Moment hierarchy for the transverse-field Ising ferromagnet on a bond-depleted body-centred cubic lattice, J = (−0.2, −1, −1), h = 3

Spins 1/2 with Pauli matrices X, Y, Z sit on an infinite body-centred cubic lattice with 1/3 of its bonds removed. Its 3D cell has three sites (A, B1, B2), and B1(1,1,0) is B1 shifted by (1,1,0) cells. Each cell's eight bonds form three symmetry classes:
class 1, J₁ = −0.2: A–B1, A–B1(1,1,0), A–B2, A–B2(−1,−1,0) (making one-dimensional strands)
class 2, J₂ = −1: B1–B2(0,0,1), B1–B2(−1,−1,1) (making chains)
class 3, J₃ = −1: A–A(1,0,0), A–A(0,1,0) (making sheets)
H = Σ J ZᵢZⱼ − h Σ Xᵢ counts each bond once, with h = 3. Bound the ground-state energy per site, e.

Bounds and proved ranges are rounded outwards (lower ends down, upper ends up), and a tiny safety margin can shift even round values. Gaps and percentages come from the printed numbers.

Let z₁, z₂, z₃ be the means of ⟨ZZ⟩ over each class and x(A), x(B) those of ⟨X⟩ over each letter's sites. Then e = −(4/15)z₁ − (2/3)z₂ − (2/3)z₃ − x(A) − 2x(B). Squares give a first bound. Products are symmetrized, so that anticommuting strings cancel, and a string outside H is bounded by ±1.
Call A site 0 and B1, B2, B1(1,1,0), B2(−1,−1,0), A(1,0,0), A(−1,0,0), A(0,1,0), A(0,−1,0) sites 1 to 8, with T₁ = Z₀Z₁+Z₀Z₂+Z₀Z₃+Z₀Z₄, T₂ = Z₀Z₅+Z₀Z₆+Z₀Z₇+Z₀Z₈ and T₃ = X₀. For V = −1.2 + 0.17 T₂ + T₃,
  0 ≤ V² = 1.44 − 0.408 T₂ − 2.4 T₃ + 0.0289 T₂² + 0.34 T₂T₃ + T₃².
On average T₂ = 4z₃, T₃ = x(A), T₂² ≤ 16, T₂T₃ = 0 and T₃² = 1, so −1.632 z₃ − 2.4 x(A) ≥ −2.9024.
Call B1 site 0 and A, A(−1,−1,0), B2(0,0,1), B2(−1,−1,1) sites 1 to 4, with T₁ = Z₀Z₁+Z₀Z₂, T₂ = Z₀Z₃+Z₀Z₄ and T₃ = X₀. For V = −1.1 + 0.07 T₁ + 0.17 T₂ + T₃,
  0 ≤ V² = 1.21 − 0.154 T₁ − 0.374 T₂ − 2.2 T₃ + 0.0049 T₁² + 0.0238 T₁T₂ + 0.14 T₁T₃ + 0.0289 T₂² + 0.34 T₂T₃ + T₃².
On average T₁ = 2z₁, T₂ = 2z₂, T₃ = x(B), T₁² ≤ 4, T₁T₂ ≤ 4, T₁T₃ = 0, T₂² ≤ 4, T₂T₃ = 0 and T₃² = 1, so −0.308 z₁ − 0.748 z₂ − 2.2 x(B) ≥ −2.4404.
Multiplying by 0.4085 and 0.8913 and adding gives e ≥ −3.36076 + R, with the remainder R = 0.00786 z₁ + 0.00003 z₂ + 0.000006 z₃ − 0.0196 x(A) − 0.03914 x(B) (rounded away from zero). Since z₁ ≥ −1, z₂ ≥ −1, z₃ ≥ −1, x(A) ≤ 1 and x(B) ≤ 1, R ≥ −0.06664. So e ≥ −3.4274.

Any state bounds e from above. These repeat a unit along the given cell vectors, perhaps with commuting or disjoint gates on top, so that interval arithmetic can evaluate them on the infinite lattice.
optimized unit | repeated by | e ≤
three unentangled spins | (1,0,0) (0,1,0) (0,0,1) | −3.0657
three spins with 8 commuting gates exp(−iθSᶻSᶻ), one a bond, in local axes | (1,0,0) (0,1,0) (0,0,1) | −3.1292
one 16-site and one 8-site cluster | (2,3,0) (2,−1,0) (1,1,1) | −3.1205
one 16-site and one 8-site cluster joined by four 4-site gates | (3,1,0) (1,3,0) (1,1,1) | −3.1297

The matrix ⟨P†Q⟩ over any list of operators is positive semidefinite in every state. A ground state averaged over symmetries keeps its energy, so entries can be equated under translations and 8 point operations, and many vanish or coincide by spin symmetries and time reversal. Optimizing over the remaining entries, or moments, is a semidefinite program, whose dual certificate is verified in interval arithmetic. Lists are centred on A and B1, with 1 included, and reach is the sum of an operator's sites' distances from the centre, in bonds. For example, with A, B1, A(1,0,0), B2 as sites 0 to 3, the matrix's real part includes
P \ Q | Z₀ | Z₁ | Z₂ | Z₃ | iY₀
Z₀ | 1 | z₁ | z₃ | z₁ | x(A)
Z₁ | z₁ | 1 | ⟨Z₁Z₂⟩ | ⟨Z₁Z₃⟩ | 0
Z₂ | z₃ | ⟨Z₁Z₂⟩ | 1 | ⟨Z₂Z₃⟩ | 0
Z₃ | z₁ | ⟨Z₁Z₃⟩ | ⟨Z₂Z₃⟩ | 1 | 0
iY₀ | x(A) | 0 | 0 | 0 | 1

rung | operators added (how many at each centre) | moments | e ≥ | relative gap to −3.1297 | uncertified z₁, z₂, z₃, x(A), x(B) | seconds
1 | X, Y, Z to reach 1 (27+15); H's own bond strings to reach 1 (8+4) | 57 | −3.2002 | 2.3% | 0.18, 0.25, 0.48, 0.79, 0.94 | <0.1
2 | X, Y, Z to reach 2 (105+57); H's own bond strings to reach 3 (48+24) | 462 | −3.1600 | 0.97% | 0.14, 0.20, 0.46, 0.77, 0.95 | 0.2
3 | other Pauli strings on bonds to reach 1 (64+32) | 878 | −3.1507 | 0.67% | 0.13, 0.19, 0.42, 0.79, 0.96 | 0.7
4 | X, Y, Z to reach 4 (567+459); H's own bond strings to reach 5 (144+96) | 4484 | −3.1415 | 0.38% | 0.12, 0.19, 0.42, 0.79, 0.96 | 56

Starting from rung 3's −3.1507, each group of operators is either dropped or extended by one shell, and the extensions' gains were used to choose rung 4:
operators | e ≥ if dropped | next reach (how many) | moments | e ≥ if extended
X, Y, Z | −3.1841 | 3 (273+189) | 1872 | −3.1435
H's own bond strings | −3.1507 | 5 (144+96) | 1716 | −3.1507
other Pauli strings on bonds | −3.1600 | not run | – | –
Dropping X, Y, Z costs most, 0.0334 or 159% of that rung's gap. Of the extensions that were run, that of X, Y, Z gains most, 0.0072 or 34% of that rung's gap.

Rung 4 raises the −3.4274 worked out above to −3.1415, with a separate certificate that isn't printed. So −3.1415 ≤ e ≤ −3.1297, which is 0.0640 to 0.0758 below the unentangled state's −3.0657. Quantum Monte Carlo on 1200 sites at temperature 1/10 gives an uncertified −3.1335 ± 0.0011. Minimizing and maximizing a mean under rung 3 and e ≤ −3.1297 bounds it too.
symmetry-averaged mean | rung 4, uncertified | best trial state | proved range
z₁ | 0.121 | 0.109 | −0.017 to 0.289
z₂ | 0.189 | 0.189 | 0.080 to 0.317
z₃ | 0.422 | 0.434 | not run
x(A) | 0.785 | 0.769 | not run
x(B) | 0.958 | 0.958 | 0.893 to 0.992
ZZ on A–B1(1,0,0) (2 steps) | 0.104 | not run | −0.041 to 0.281
ZZ on A–A(1,1,0) (2 steps) | 0.372 | not run | 0.061 to 0.646
ZZ on A–B1(2,0,0) (3 steps) | 0.096 | not run | −0.062 to 0.286
ZZ on A–B1(−1,−1,0) (3 steps) | 0.097 | not run | not run
ZZ on A–B1(1,−1,−1) (4 steps) | 0.094 | not run | not run

At other values of h, rung 3 and a state with commuting gates, its repeating unit and angles chosen afresh for each row, give these bounds, beside some of the rung's uncertified means:
h | e ≥ | e ≤ | relative gap | x(A) | x(B) | ZZ on A–B1(1,0,0)
0 | −1.6001 | −1.5999 | 0.013% | 0.00 | 0.00 | 1.00
1 | −1.7783 | −1.7763 | 0.11% | 0.22 | 0.44 | 0.87
2 | −2.3305 | −2.3170 | 0.58% | 0.49 | 0.83 | 0.43
4 | −4.0949 | −4.0843 | 0.26% | 0.94 | 0.98 | 0.02
5 | −5.0726 | −5.0680 | 0.091% | 0.97 | 0.99 | 0.01
7 | −7.0505 | −7.0490 | 0.021% | 0.99 | 0.99 | 0.004